Two-sided Dirac bounds for a muon bound to a uniformly charged Th nucleus

In the continuum in three dimensions (ħ = c = 1, unit mass), the radial Dirac equations are G′ + κG/r = (1 + E − V)F and F′ − κF/r = (1 − E + V)G, with V = −0.657(3 − r²/16)/8 for r < 4 and −0.657/r beyond. This models a fixed nucleus with Z = 90, with rounded parameters and no other forces, and mc² is taken as 105.7 MeV. Bound the lowest level above −1 for κ = −1 (1s1/2), κ = −2 (2p3/2) and κ = 1 (2p1/2). Errors are relative to the binding energy 1 − E.

Bounds are rounded outwards (lower ones down, upper ones up). Errors come from the printed numbers.

Eliminating F shows that Q = ∫[(G′ + κG/r)²/(1 + E − V) + (1 − E + V)G²] dr vanishes on an eigenfunction. Its denominator is positive for E > −1, as V ≤ 0. Completing the square with any guess y(r) for −F/G gives Q ≥ ∫(1 + y²)(L − E)G² dr, where L = V + (1 − y² + y′ − 2κy/r)/(1 + y²). So E ≥ inf L. Since Q falls as E rises, any G with Q < 0 at a trial energy under 1 puts a level below it (Talman's minimax). Averages are taken in G². From a simple start, and with coefficients from convex optimization, each step adds the term that does best and can be rounded and proved in interval arithmetic, with near ties going to the shorter formula. A few of the others, picked by rank, are compared with it, using unrounded and uncertified optima. The tables give L at a few radii, the lower bound's error, and the time to round and prove it. Errors are measured from the middle of a validated node count's interval.

Take κ = −1 (1s1/2). As V ≥ −0.657/r, E ≥ √(1 − 0.657²) ≥ 0.753 (123%).
1. With y = 0.16, L = V + (0.9744 + 0.32/r)/1.0256 ≥ 0.853, tightest at r ≈ 3.1.
2. Adding r/√(25 + r²) removes 80% of the error. That gain would be 96% as large with r e^(−r) and 41% with 1/(1 + r). The constant drops out. With y = 0.246r/√(25 + r²), y′ + 2y/r = 0.246(75 + 2r²)/(25 + r²)^(3/2) and L ≥ 0.8818, tightest at r ≈ 3.1 and 26.
3. Adding r/(5 + r) removes 32% of the error. That gain would be 71% as large with r/√(400 + r²) and under 1% with e^(−5r). With y = 0.34r/√(25 + r²) − 0.122r/(5 + r), y′ + 2y/r = 0.34(75 + 2r²)/(25 + r²)^(3/2) − 0.122(15 + 2r)/(5 + r)² and L ≥ 0.8842, tightest at r ≈ 0, 3.2 and 13.
4. Adding r e^(−r) removes 60% of the error. That gain would be 99% as large with r/(1 + r²) and 82% with r/(0.5 + r). With y = r/√(25 + r²) − 1.057r/(5 + r) + 0.0702r e^(−r), y′ + 2y/r = (75 + 2r²)/(25 + r²)^(3/2) − 1.057(15 + 2r)/(5 + r)² + 0.0702(3 − r)e^(−r) and L ≥ 0.8872, tightest at r ≈ 1.2 and 3.3.
A node count gives 0.8891987 < E < 0.8891988.
step | L(0.8) | L(2.3) | L(4) | L(6.5) | L(10) | error | time
1 | 1.097 | 0.867 | 0.864 | 0.897 | 0.916 | 33% | 20 ms
2 | 0.8982 | 0.8848 | 0.8876 | 0.8942 | 0.8881 | 6.7% | 70 ms
3 | 0.8936 | 0.8878 | 0.8883 | 0.8913 | 0.8854 | 4.5% | 0.2 s
4 | 0.8893 | 0.8888 | 0.8893 | 0.8877 | 0.8960 | 1.8% | 0.2 s
G = r e^(−0.31r) has ⟨V⟩ ≈ −0.153470 and ⟨0.31²/(1.8936 − V)⟩ ≈ 0.046982, whose sum is below −0.1064, so E ≤ 0.8936 (4.0%). G = r e^(−0.462√(r² + 16)) has ⟨V⟩ ≈ −0.16184593 and ⟨(0.462r/√(16 + r²))²/(1.889245 − V)⟩ ≈ 0.05109027, whose sum is below −0.110755, so E ≤ 0.889245 (0.042%). The Schrödinger equation gives about 0.889848, rest mass included, which these bounds exclude even without the node count.

Take κ = −2 (2p3/2). As V ≥ −0.657/r, E ≥ √(1 − (0.657/2)²) ≥ 0.9445 (7.3%).
1. With y = 0.169, L = V + (0.971439 + 0.676/r)/1.028561 ≥ 0.9444, tightest at r = ∞.
2. Adding r e^(−r) removes 72% of the error. That gain would be 57% as large with e^(−0.5r). With y = 0.1556 − 0.284r e^(−r), y′ + 4y/r = 0.6224/r + 0.284(r − 5)e^(−r) and L ≥ 0.9472, tightest at r ≈ 3.8 and 7.4.
A node count gives 0.9482959 < E < 0.9482960.
step | L(2) | L(4.6) | L(7.5) | L(12) | L(20) | error | time
1 | 1.0472 | 0.9445 | 0.9445 | 0.9445 | 0.9445 | 7.5% | 10 ms
2 | 0.9565 | 0.9489 | 0.9473 | 0.9486 | 0.9503 | 2.1% | 0.1 s
G = r² e^(−0.3r) has ⟨V⟩ ≈ −0.0954036 and ⟨0.3²/(1.94865 − V)⟩ ≈ 0.0440502, whose sum is below −0.05135, so E ≤ 0.94865 (0.68%). G = r² e^(−0.336√(r² + 9)) has ⟨V⟩ ≈ −0.09736478 and ⟨(0.336r/√(9 + r²))²/(1.948324 − V)⟩ ≈ 0.04568873, whose sum is below −0.051676, so E ≤ 0.948324 (0.054%).

Take κ = 1 (2p1/2).
1. With y = −1.37/r + 0.16, y′ − 2y/r = 4.11/r² − 0.32/r and L ≥ 0.9417, tightest at r ≈ 6.7.
2. Adding r e^(−r) removes 66% of the error. That gain would be 93% as large with r/√(4 + r²). With y = −1.369/r + 0.146 − 0.26r e^(−r), y′ − 2y/r = 4.107/r² − 0.292/r + 0.26(1 + r)e^(−r) and L ≥ 0.9447, tightest at r ≈ 3.7 and 7.1.
3. Adding r e^(−0.2r) removes 48% of the error. That gain would be 98% as large with e^(−0.1r). With y = −1.36/r + 0.1618 − 0.298r e^(−r) − 0.0086r e^(−0.2r), y′ − 2y/r = 4.08/r² − 0.3236/r + 0.298(1 + r)e^(−r) + 0.00172(5 + r)e^(−0.2r) and L ≥ 0.94546, tightest at r ≈ 3.7, 7.4 and 25.
A node count gives 0.9462684 < E < 0.9462685.
step | L(2) | L(4.3) | L(7.2) | L(11) | L(20) | error | time
1 | 1.0221 | 0.9424 | 0.9417 | 0.9426 | 0.9449 | 8.5% | 80 ms
2 | 0.9528 | 0.9463 | 0.9448 | 0.9468 | 0.9509 | 2.9% | 0.2 s
3 | 0.95055 | 0.94698 | 0.94548 | 0.94615 | 0.94570 | 1.5% | 0.3 s
G = r² e^(−0.31r) has ⟨V⟩ ≈ −0.0982756 and ⟨(3/r − 0.31)²/(1.94669 − V)⟩ ≈ 0.0449624, whose sum is below −0.05331, so E ≤ 0.94669 (0.78%). G = r² e^(−0.34√(r² + 6.25)) has ⟨V⟩ ≈ −0.10028578 and ⟨(3/r − 0.34r/√(6.25 + r²))²/(1.946306 − V)⟩ ≈ 0.04659084, whose sum is below −0.053694, so E ≤ 0.946306 (0.070%).

Without the node counts, the best bounds above put E(−2) − E(−1) between 6.12 and 6.47 MeV, and E(1) − E(−2) between −0.31 and −0.09 MeV, which fixes the sign of this spin–orbit splitting.